Contact wells on a network of wires

A network has the vertices A, B, C, D, wires of lengths AB = 1, BC = 2 and AD = 2, and one infinite lead at B. A continuous ψ on it has the energy ∫ψ′² − Σgᵢψ(i)², with g = (1, 1, 2, −3/2) at the vertices. Enclose the lowest energy E₀.

Bounds are rounded outwards (lower ones down, upper ones up). Gaps and percentages come from the rounded numbers as printed.

At fixed values v on the wells, the least ∫(ψ′² + κ²ψ²) is κv·Mv. A stretch of length L adds coth κL to M's diagonal at both ends and −1/sinh κL between them, and a half-line adds 1. So E₀ ≥ −κ² exactly when κM − diag g ≥ 0, and as no off-diagonal entry is positive it is enough that κ(Mv)ᵢ ≥ gᵢvᵢ for one positive v. Rational e^κ makes M rational.

κ = ln 8 gives (coth, 1/sinh) = (65/63, 16/63) for L = 1 and (4097/4095, 128/4095) for L = 2. With v = (1, 1, 1, 1),
  (1022/585) ln 8 ≥ 1, as (Mv)₁ = 2774/1365 − 16/63 − 128/4095 = 1022/585
  (1607/585) ln 8 ≥ 1, as (Mv)₂ = −16/63 + 4139/1365 − 128/4095 = 1607/585
  (63/65) ln 8 ≥ 2, as (Mv)₃ = −128/4095 + 4097/4095 = 63/65
  (63/65) ln 8 ≥ −3/2, as (Mv)₄ = −128/4095 + 4097/4095 = 63/65
so E₀ ≥ −ln²8 > −4.33.

κ = ln 7 gives (coth, 1/sinh) = (25/24, 7/24) for L = 1 and (1201/1200, 49/1200) for L = 2. Then v = (0, 0, 1, 0) has Mv = (0, −49/1200, 1201/1200, 0), and κv·Mv = (1201/1200) ln 7 < 2 = Σgv². So E₀ ≤ −ln²7 < −3.78.

So −4.33 ≤ E₀ ≤ −3.78, a gap of 14% of |E₀|. Numerically (uncertified) E₀ ≈ −3.999. On the same scale the lower bound misses it by 8.3%, and the upper by 5.5%.